A quantum dot of 16 unit cubes in two layers

Layer 1:
· A · · ·
· B C · ·
D E F G ·

Layer 2:
· H I · ·
· J K L ·
· M N O P

Layers are stacked along z, with x to the right and y up the page. Bound the lowest eigenvalue λ of the continuum −∇² in the union of A to P, with ψ = 0 on its surface. Where is the coarse lower bound's slack?

Bounds are rounded outwards (lower ones down, upper ones up). Gaps come from the printed bounds.

Enlarging the dot lowers λ, so the enclosing 5×3×2 box gives λ ≥ π²(1/25 + 1/9 + 1/4) ≥ 3.958. The ball of the same volume 16, with a radius just under 1.5632, lies lower too (Faber–Krahn), so λ ≥ π²/1.5632² ≥ 4.038. Along a wall-to-wall chord of length ℓ, the kinetic energy is at least π²/ℓ² per unit probability. Summed over the axis-parallel chords through a point, 1/ℓ² is 1/16 + 1/9 + 1/4 = 61/144 in E, M and N; 1/9 + 1/9 + 1/4 = 17/36 in J and K; 1/16 + 1/4 + 1/4 = 9/16 in F and O; 1/9 + 1/4 + 1/4 = 11/18 in B and H; 1/4 + 1/4 + 1/4 = 3/4 in C; 1/16 + 1/4 + 1 = 21/16 in G; and no less in A, D, I, L and P. So λ ≥ 61π²/144 ≥ 4.180.

A plane section, which costs at least its own lowest level (certified separately), can replace two of the chords. Each cube then pays for its section and for the chord normal to it.

normal | sections and their lower bounds | a cheapest cube | λ ≥
x | ABEHJM 3.56; CFIKN 4.69; GLO 9.58; D, P 19.73 | E: 3.56 + π²/16 | 4.17
y | DEFGMNOP 3.43; BCJKL 4.69; AHI 9.58 | E: 3.43 + π²/9 | 4.52
z | HIJKLMNOP 2.69; ABCDEFG 4.30 | H: 2.69 + π²/4 | 5.15

The inscribed 2×2×2 box BCEFJKMN gives λ ≤ 3π²/4 ≤ 7.403. A better trial state mixes the normalized ground states of four boxes, each extended by zero: u₁ on BCEFJKMN (2×2×2, level 7.403), u₂ on ABEHJM (1×3×2, level 13.44), u₃ on EFGMNO (3×1×2, level 13.44) and u₄ on HIJKMN (2×3×1, level 13.44). Where they overlap, (∫uᵢuⱼ, ∫∇uᵢ·∇uⱼ) is (0.486, 2.94) for u₁u₂, u₁u₃ and u₁u₄; (0.128, 0.598) for u₂u₃; (0.360, 2.18) for u₂u₄; (0.174, 0.812) for u₃u₄. These are rounded to the safe side, and ψ = 10u₁ + u₂ + u₃ + u₄ has ∫ψ² ≥ 133.484 and ∫|∇ψ|² ≤ 964.2, so λ ≤ 7.224.

Hersch's method gives each shared face its own number p, and adds p∫ψ² over that face to the energy on one side and −p∫ψ² on the other, which changes nothing in total. Each cube then separates into intervals with these Robin coefficients at their ends (∞ at walls), and λ is at least the lowest cube's level. The table gives each interval's two coefficients and its ground state, with rounded constants and coordinates measured within the cube, and adds up the exact levels, each rounded down.

cube | x ends: ground state | y | z | level ≥
A | (∞, ∞): sin(πx) | (−2, ∞): sinh(1.92(1−y)) | (∞, −0.9): sin(0.542z) | 9.86 − 3.67 + 0.29 = 6.48
B | (∞, 0): sin(πx/2) | (0.2, 2): sin(1.20(1−y) + 0.54) | (∞, −0.1): sin(1.50z) | 2.46 + 1.43 + 2.26 = 6.15
C | (0, ∞): cos(πx/2) | (0, ∞): cos(πy/2) | (∞, −0.5): sin(1.17z) | 2.46 + 2.46 + 1.35 = 6.27
D | (∞, −3.6): sinh(3.59x) | (∞, ∞): sin(πy) | (∞, ∞): sin(πz) | −12.93 + 9.86 + 9.86 = 6.79
E | (3.6, −0.2): sin(1.09x + 0.30) | (∞, −0.2): sin(1.43y) | (∞, 0.2): sin(1.69z) | 1.19 + 2.05 + 2.85 = 6.09
F | (0.2, 2): sin(1.20(1−x) + 0.54) | (∞, 0): sin(πy/2) | (∞, −0.1): sin(1.50z) | 1.43 + 2.46 + 2.26 = 6.15
G | (−2, ∞): sinh(1.92(1−x)) | (∞, ∞): sin(πy) | (∞, −1): z | −3.67 + 9.86 = 6.19
H | (∞, 0.6): sin(1.88x) | (−1.4, ∞): sinh(1.14(1−y)) | (0.9, ∞): sin(1.99(1−z)) | 3.53 − 1.31 + 3.97 = 6.19
I | (−0.6, ∞): sin(1.05(1−x)) | (−2.2, ∞): sinh(2.14(1−y)) | (∞, ∞): sin(πz) | 1.10 − 4.58 + 9.86 = 6.38
J | (∞, −0.1): sin(1.50x) | (0.2, 1.4): cos(1.09y − 0.18) | (0.1, ∞): sin(1.63(1−z)) | 2.26 + 1.18 + 2.66 = 6.10
K | (0.1, 2.2): sin(1.17(1−x) + 0.49) | (0.1, 2.2): sin(1.17(1−y) + 0.49) | (0.5, ∞): sin(1.84(1−z)) | 1.36 + 1.36 + 3.37 = 6.09
L | (−2.2, ∞): sinh(2.14(1−x)) | (−0.7, ∞): sin(0.921(1−y)) | (∞, ∞): sin(πz) | −4.58 + 0.84 + 9.86 = 6.12
M | (∞, −0.2): sin(1.43x) | (∞, −0.2): sin(1.43y) | (−0.2, ∞): sin(1.43(1−z)) | 2.05 + 2.05 + 2.05 = 6.15
N | (0.2, 1.4): cos(1.09x − 0.18) | (∞, −0.1): sin(1.50y) | (0.1, ∞): sin(1.63(1−z)) | 1.18 + 2.26 + 2.66 = 6.10
O | (−1.4, 3.6): sinh(1.31(1−x) + 0.38) | (∞, 0.7): sin(1.92y) | (1, ∞): sin(2.03(1−z)) | −1.71 + 3.68 + 4.11 = 6.08
P | (−3.6, ∞): sinh(3.59(1−x)) | (∞, ∞): sin(πy) | (∞, ∞): sin(πz) | −12.93 + 9.86 + 9.86 = 6.79

Hence λ ≥ 6.08, set by O, which beats the planes' 5.15. Subdividing tightens this. Each row below uses the optimal p on its grid for the lower bound, and Rayleigh–Ritz with piecewise triquadratic functions for the upper one. Graded parts grow as 1:3:5 from both ends.

parts per side | numbers p | functions | lower | upper | gap/upper | time
1 | 24 | 51 | 6.15 | 6.68 | 7.9% | 20 ms
2 equal | 288 | 679 | 6.29 | 6.57 | 4.3% | 80 ms
4 equal | 2688 | 6735 | 6.40 | 6.54 | 2.1% | 1.0 s
4 graded | 2688 | 6735 | 6.436 | 6.524 | 1.3% | 1.0 s
6 graded | 9504 | 24311 | 6.473 | 6.518 | 0.69% | 7.9 s

With undivided cubes, the best p makes all 16 levels equal, and their Lagrange multipliers act as probabilities. On the best trial state the 16 inequalities have a total slack of 6.518 − 6.15 ≈ 0.37. The shares, uncertified, are:

cube | multiplier | trial probability | slack
K | 18.1% | 16.6% | 27.8%
J | 12.5% | 13.4% | 5.8%
N | 12.4% | 13.4% | 5.7%
B | 11.8% | 11.7% | 11.7%
F | 11.3% | 11.4% | 12.7%
C | 11.6% | 11.3% | 8.3%
E | 7.8% | 8.9% | 7.9%
M | 6.8% | 8.7% | 0.7%
O | 1.9% | 1.2% | 4.3%
H | 1.7% | 1.1% | 3.8%
L | 1.1% | 0.6% | 2.9%
I | 1.1% | 0.6% | 2.8%
G | 0.9% | 0.5% | 2.3%
A | 0.8% | 0.5% | 2.3%
D | 0.2% | 0.1% | 1.0%
P | <0.1% | <0.1% | <0.1%